Lattice gas on the breathing pyrochlore lattice, with a hard core and V₄′

The infinite breathing pyrochlore lattice has sites (0,0,0), (2,2,0), (2,0,2), (0,2,2), repeated with periods (5,5,0), (5,0,5) and (0,5,5), with metric R² = x² + y² + z². Each site has an occupation n = 0 or 1, and H = Σ V nᵢnⱼ, counting each pair once, with couplings labelled by symmetry class. No two particles may form a pair of class 1, 2 or 3.

class | R² | example | pairs per site
1 | 8 | (0,0,0) to (2,2,0) | 3/2
2 | 18 | (−3,−3,0) to (0,0,0) | 3/2
3 | 38 | (0,0,0) to (5,−3,2) | 6
4′ | 50 | (0,0,0) to (5,5,0) | 3

Bound the least energy per site E₀ at each density θ from 0 to close packing, for V₄′ = 1.

With spatial averages θ = ⟨n⟩ and P = ⟨nᵢnⱼ⟩, the energy per site is E = 3V₄′P₄′. An inequality that holds in every state of a small cluster can be averaged over all the cluster's symmetry images. That makes it a linear constraint on these moments in any configuration, periodic or not. Below, a, b, c, … are the values on a cluster's sites, in order, and brackets give the classes of their pairs. Coexisting domains of two structures attain the chord between their points (θ, E). Kanamori's method proves a chord to be E₀ by writing E minus the chord as a sum of nonnegative terms.

For V₄′ = 1, E = 3P₄′. A search of periodic cells suggests these structures, with moments (θ, P₄′):
I: the empty lattice; (0, 0); E = 0
II: particles only where x + y − z ≡ 4 mod 20 (8-site cell, space group R3m); (1/8, 0); E = 0
III: particles only at (0,0,0), (7,7,0), (0,12,2), (0,7,7), (0,2,12), with periods (5,0,5), (5,15,−10), (−5,15,10) (36-site cell, space group P1); (5/36, 1/108); E = 1/36
IV: particles only where 3x + z ≡ 0, 13 mod 15 (12-site cell, space group C2); (1/6, 1/18); E = 1/6
V: particles only where x + y ≡ 0 mod 5 (4-site cell, space group R3m); (1/4, 1/4); E = 3/4

Chord I–II is exact, as E = 3P₄′ ≥ 0.
On the 22-site cluster a (−5,0,−5), b (−3,2,−5), c (0,−3,−3), d (−3,0,−3), e (−5,2,−3), f (−8,5,−3), g (−5,−5,0), k (−3,−3,0), l (−10,0,0), m (0,0,0), o (−8,2,0), p (2,2,0), r (−5,5,0), s (−3,7,0), t (−5,−3,2), u (−8,0,2), v (2,0,2), w (0,2,2), β (−3,5,2), γ (−5,7,2), ζ (−3,2,5), η (0,5,5), add these lines, whose means follow the arrows:
  −(g + l + p + s + w + β) − 2(a + v + γ) − 3(c + f + m + r) − 4(b + d + e + k + o) → −44θ
  3(bk + bo) + 2(am + ar + dv + eγ) + ce + ct + cw + df + fu + fβ + gm + kp + lr + os + pζ + sζ + vβ + wγ → 28P₄′
  2ko − (tw + uβ) → 0, in a further class 4, with R² = 50
  kr + mo − (tβ + uw) → 0, in a further class 6, with R² = 68
  bg + bl + bv + bγ + gv + lγ − (aw + aβ + gζ + lζ + mγ + rv) → 0, in a further class 7, with R² = 78
  co + fk − (tη + uη) → 0, in a further class 8, with R² = 98
Over 707 allowed states the least sum is −6, so L₁ = 3 − 22θ + 14P₄′ ≥ 0.
Chord II–III is not proved: E − (2θ − 3/11) = (1/11)L₁ + (19/11)P₄′ ≥ 0 falls 1/44 short, at moments (3/22, 0) for which no structure was found.
On the 7-site cluster a (0,−3,−3), b (−3,0,−3), c (−3,−3,0), d (0,0,0), e (2,2,0), f (2,0,2), g (0,2,2) [ab, ac, ad, ae, af, bc, bd, be, bg, cd, cf, cg, de, df, dg, ef, eg, fg excluded; ag, bf, ce in class 4′], the integer N = a+b+c+d+e+f+g has ⟨N⟩ = 7θ and ⟨N²⟩ = 7θ + 6P₄′, so (N−1)(N−2) ≥ 0 gives L₂ = 1 − 7θ + 3P₄′ ≥ 0.
Chord III–IV is not proved: E − (5θ − 11/16) = (3/16)L₁ + (1/8)L₂ ≥ 0 falls 1/48 short, at moments (5/32, 1/32) for which no structure was found.
Chord IV–V is exact, as E − (7θ − 1) = L₂ ≥ 0.
On (0,0,0), (5,5,0) [in class 4′], L₃ = ⟨b(1−a)⟩ = θ − P₄′ ≥ 0.
Also 1/4 − θ = (1/4)L₂ + (3/4)L₃, so V is close-packed.

A linear program at fixed θ also bounds E₀, starting from the range that the one-site moment leaves each term alone (Fréchet's inequalities). The table gives its bound at the θ of II, III, IV and V as larger clusters are admitted, and the worst gap there, relative to |E| = 3/4 of V.

θ | 1/8 | 5/36 | 1/6 | 1/4 | gap
each term alone (Fréchet) | 0 | 0 | 0 | 0 | 100%
plus L on ≤ 7 sites | 0 | 0 | 1/6 | 3/4 | 3.7%
plus L on ≤ 22 sites | 0 | 1/84 | 1/6 | 3/4 | 2.1%

The searches whose results were kept took 0.6 s, with candidate clusters and inequalities already listed.